Bounds on ground-state correlations in the spinless t–V model on the honeycomb lattice at n = 3/8

Spinless fermions move on an infinite two-dimensional lattice with sites A and B in each cell. Each cell's bonds, with the far end's cell offset in brackets, are A–B, B–A(1,0), B–A(0,1). Each site has three bonds.

  H = Σ_bonds [−t T_ij + V n_i n_j],

with T_ij = c†_i c_j + h.c. and n_i = c†_i c_i. Here t = 1 and V = 6. There are n = 3/8 fermions per site, or 3/4 per cell, and e is the ground-state energy per site. What can be proved about ⟨n(A00) n(B00)⟩ and ⟨T(A00,B00)⟩ and about other local means, in any ground state averaged over the translations and point symmetries of H? Sites are named by position, so B10 is site B of cell (1,0).

Bounds and proved ranges are rounded outwards (lower ends down, upper ends up), and a tiny safety margin can shift even round values. Percentages and ratios come from the printed numbers.

The state's expectation values (moments) have the given density, and obey four more kinds of constraint. Minimizing and maximizing a mean over all symmetric moments that do so is a semidefinite program, whose dual certifies the range.

Positivity: ⟨O†O⟩ ≥ 0 for every O on one bond, and for all linear combinations of the following. Operators are taken from windows: those of radius 0 to 5, counted in bonds, around the sites A00 B00 hold 2, 6, 14, 24, 38 and 54 sites. The largest supplies c_i. That of radius 4 supplies n_i; c†_i c_j; c_i c_j; ñ_i c_j. Here a pair i, j is a bond; ñ_i = n_i − ½. Adjoints are included. Positivity is also imposed for all O on the sites B00 A01 B01 A10 B10 A11. These involve 413 moments and give e ≥ −0.464.

Energy: a ground state lies below every trial state. Uncorrelated sites, filled at random, have energy 81/64. A Hartree–Fock state in a tripled cell (densities that differ by up to 0.92 on equivalent sites) gives e ≤ −0.191. Separate strips holding 11/12 of the bonds, in matrix-product states of bond dimension 50, give e ≤ −0.301. So the moments' energy is held below −0.301.

Stationarity: ⟨[H, O]⟩ = 0 for every number-conserving O. A search among O of low degree gave four independent equations with no new moments.

Stability: the state is a ground state of H − μN for some chemical potential μ, so ⟨O†[H − μN, O]⟩ ≥ 0. This is imposed for linear combinations of one-site operators from the window of radius 4. Since μ is unknown, they have to conserve N. For Hermitian O it is the sum rule ⟨[O, [H, O]]⟩ ≥ 0:
  O = n(A00) gives 3⟨T(A00,B00)⟩ ≥ 0.

The table has the proved ranges as constraints are added, and then as some are weakened again.
constraints | ⟨n(A00) n(B00)⟩ | ⟨T(A00,B00)⟩ | seconds
single bonds and energy | 0.0000 to 0.0687 | 0.200 to 0.751 | <0.1
positivity and energy | 0.0000 to 0.0424 | 0.200 to 0.455 | 7
+ stationarity | 0.0000 to 0.0424 | 0.200 to 0.455 | 7
+ stability | 0.0000 to 0.0424 | 0.200 to 0.455 | 7
all four, with the mean-field ceiling −0.191 | 0.0000 to 0.0563 | 0.127 to 0.465 | 7
no energy ceiling | 0.0000 to 0.3751 | −0.001 to 0.470 | 5
no energy ceiling and no stability | 0.0000 to 0.3751 | −0.470 to 0.470 | 5
For ⟨n(A00) n(B00)⟩, stationarity leaves the range as it is. With no ceiling it is 8.8 times as wide. For ⟨T(A00,B00)⟩, stationarity leaves the range as it is. With no ceiling it is 1.8 times as wide, and there stability cuts 50% of the range.

With all constraints, the proved ranges are these, beside uncertified values.
mean | bonds apart | proved range | best trial state | mean field
⟨T(A00,B00)⟩ | 1 | 0.200 to 0.455 | 0.262 | 0.240
⟨T(A00,A01)⟩ | 2 | −0.094 to 0.147 | 0.028 | 0.070
⟨n(A00) n(B00)⟩ | 1 | 0.0000 to 0.0424 | 0.0102 | 0.0188
⟨n(A00) n(A01)⟩ | 2 | 0.132 to 0.304 | 0.187 | 0.233

The ranges exclude none of the mean-field values. The energy itself is known to 10% of the 1.567 gained over the uncorrelated sites: −0.464 ≤ e ≤ −0.301.